Onsager's bound for Fr

In atomic units and in the continuum, 87 electrons around a fixed charge 87 have H = Σ (pᵢ²/2 − 87/rᵢ) + Σ 1/rᵢⱼ, with 3741 pairs. Bound the lowest energy E.

Final and intermediate bounds are rounded outwards (lower ones down, upper ones up), with their coefficients rounded in the safe direction. Gaps and percentages come from the printed numbers.

1. Bare shells. The repulsion is positive and can be dropped. The levels −7569/(2n²), with 2n² places each, fill as 2, 8, 18, 32, 27, so E ≥ −(7569/2)·(2 + 8/4 + 18/9 + 32/16 + 27/25) ≥ −34370.

2. Screened shells. Let v = δ/(e^(δr) − 1). Lowering the centrifugal 1/r² to v² + δv makes −87v solvable (Eckart), with levels −(87/n − nδ/2)²/2 for all ℓ < n. Once n²δ ≥ 174 a level counts as 0, which is higher. Their filled sum is at least
S = −(87 − δ/2)² − 4(87/2 − δ)² − 9(29 − 3δ/2)² − 16(87/4 − 2δ)² = −30276 + 2610δ − 177δ²/2, if δ ≥ 6.96, which unbinds n = 5 and leaves 27 of the 87 at zero energy.
A cloud with potential Q(1/r − v) turns p²/2 − 87/r into Q/87 of the screened operator plus 1 − Q/87 of the bare one, and each is filled separately.

3. Onsager's inequality. The kernel (1 − e^(−μr))/r < 1/r is positive definite, and completing its square about a potential u(r)/r with u(0) = 0 gives Σ 1/rᵢⱼ ≥ Σ u(rᵢ)/rᵢ − ½∫(u′² + u″²/μ²)dr − 87μ/2. For u = Q(1 − rv) the integral term is Q²(δ + δ³/(5μ²))(15 − π²)/36, and (15 − π²)/36 < 1/7. The best μ/δ is near (4Q²/3045)^(1/3). The rows show the best Q from a scan of integers, and a few others.
Q = 43, μ = 1.3δ: E ≥ (43/87)S − (44/87)·34370 − (1849/7 + 1849/(35·1.3²) + 87·1.3/2)δ ≥ −32350 + 938.0δ − 43.75δ², at least −27330 for δ = 11.
Q = 65, μ = 1.8δ: E ≥ (65/87)S − (22/87)·34370 − (4225/7 + 4225/(35·1.8²) + 87·1.8/2)δ ≥ −31320 + 1230δ − 66.13δ², at least −25610 for δ = 9.3.
Q = 87, μ = 2.2δ: E ≥ S − (7569/7 + 7569/(35·2.2²) + 87·2.2/2)δ ≥ −30280 + 1388δ − 88.5δ², at least −24840 for δ = 7.8.

4. A trial state. For this bound, take the filling 1s² 2p⁶ 2s² 3d¹⁰ 3s² 3p⁶ 4f¹⁴ 4s² 4p⁶ 4d¹⁰ 5g¹⁸ 5s² 5p⁶ 5d¹, which needn't be the atom's own. Average over determinants and drop exchange. By Newton's theorem each pair repels by at most ⟨1/r⟩ of its later member, so each subshell sees a point charge Z* and can be hydrogenic. Within a nodeless one there is a further factor 1 − C(4n, 2n)/16ⁿ, at most 5/8 for 1s, 0.73 for 2p, 0.78 for 3d, 0.81 for 4f and 0.83 for 5g. Some combination of hydrogenic 3d, 4d and 5d is orthogonal to the 3d and 4d already chosen, and serves as 5d with energy at most −Z*²/50; likewise for 2s, 3s, 3p, 4s, 4p, 4d, 5s and 5p.
1s²: Z* = 87 − 5/16 = 86.6875, energy −2·86.6875²/2 ≤ −7514
2p⁶: Z* = 87 − 2 − 2.5·0.73 = 83.175, energy −6·83.175²/8 ≤ −5188
2s²: Z* = 87 − 8 − 0.5 = 78.5, energy −2·78.5²/8 ≤ −1540
3d¹⁰: Z* = 87 − 10 − 4.5·0.78 = 73.49, energy −10·73.49²/18 ≤ −3000
3s²: Z* = 87 − 20 − 0.5 = 66.5, energy −2·66.5²/18 ≤ −491
3p⁶: Z* = 87 − 22 − 2.5 = 62.5, energy −6·62.5²/18 ≤ −1302
4f¹⁴: Z* = 87 − 28 − 6.5·0.81 = 53.735, energy −14·53.735²/32 ≤ −1263
4s²: Z* = 87 − 42 − 0.5 = 44.5, energy −2·44.5²/32 ≤ −123
4p⁶: Z* = 87 − 44 − 2.5 = 40.5, energy −6·40.5²/32 ≤ −307
4d¹⁰: Z* = 87 − 50 − 4.5 = 32.5, energy −10·32.5²/32 ≤ −330
5g¹⁸: Z* = 87 − 60 − 8.5·0.83 = 19.945, energy −18·19.945²/50 ≤ −143
5s²: Z* = 87 − 78 − 0.5 = 8.5, energy −2·8.5²/50 ≤ −2.8
5p⁶: Z* = 87 − 80 − 2.5 = 4.5, energy −6·4.5²/50 ≤ −2.4
5d¹: Z* = 87 − 86 = 1, energy −1²/50 = −0.02
The sum is −21206.22, and rounding up, E ≤ −21200.

Result: −24840 ≤ E ≤ −21200. Relative to the trial state's total binding, 21200, the gaps are 62.1% (no repulsion) and 17.2% (Onsager). Screening with Q = 87 closes 72.4% of the first gap.

Uncertified slack: at Q = 87 and δ = 7.8 the true one-particle levels are 1s² −3453, 2s² −637, 2p⁶ −632, 3s² −150, 3p⁶ −145, 3d¹⁰ −135, 4s² −19, 4p⁶ −15, 4d¹⁰ −7.9, with 41 left near zero. They sum to about −14699, against S ≈ −15302, so step 2 loses 603. A numerical mean field with exchange gives −22476, which is 1276 below the trial bound. That leaves 1761 of the gap 3640 to Onsager's step and that estimate's own error.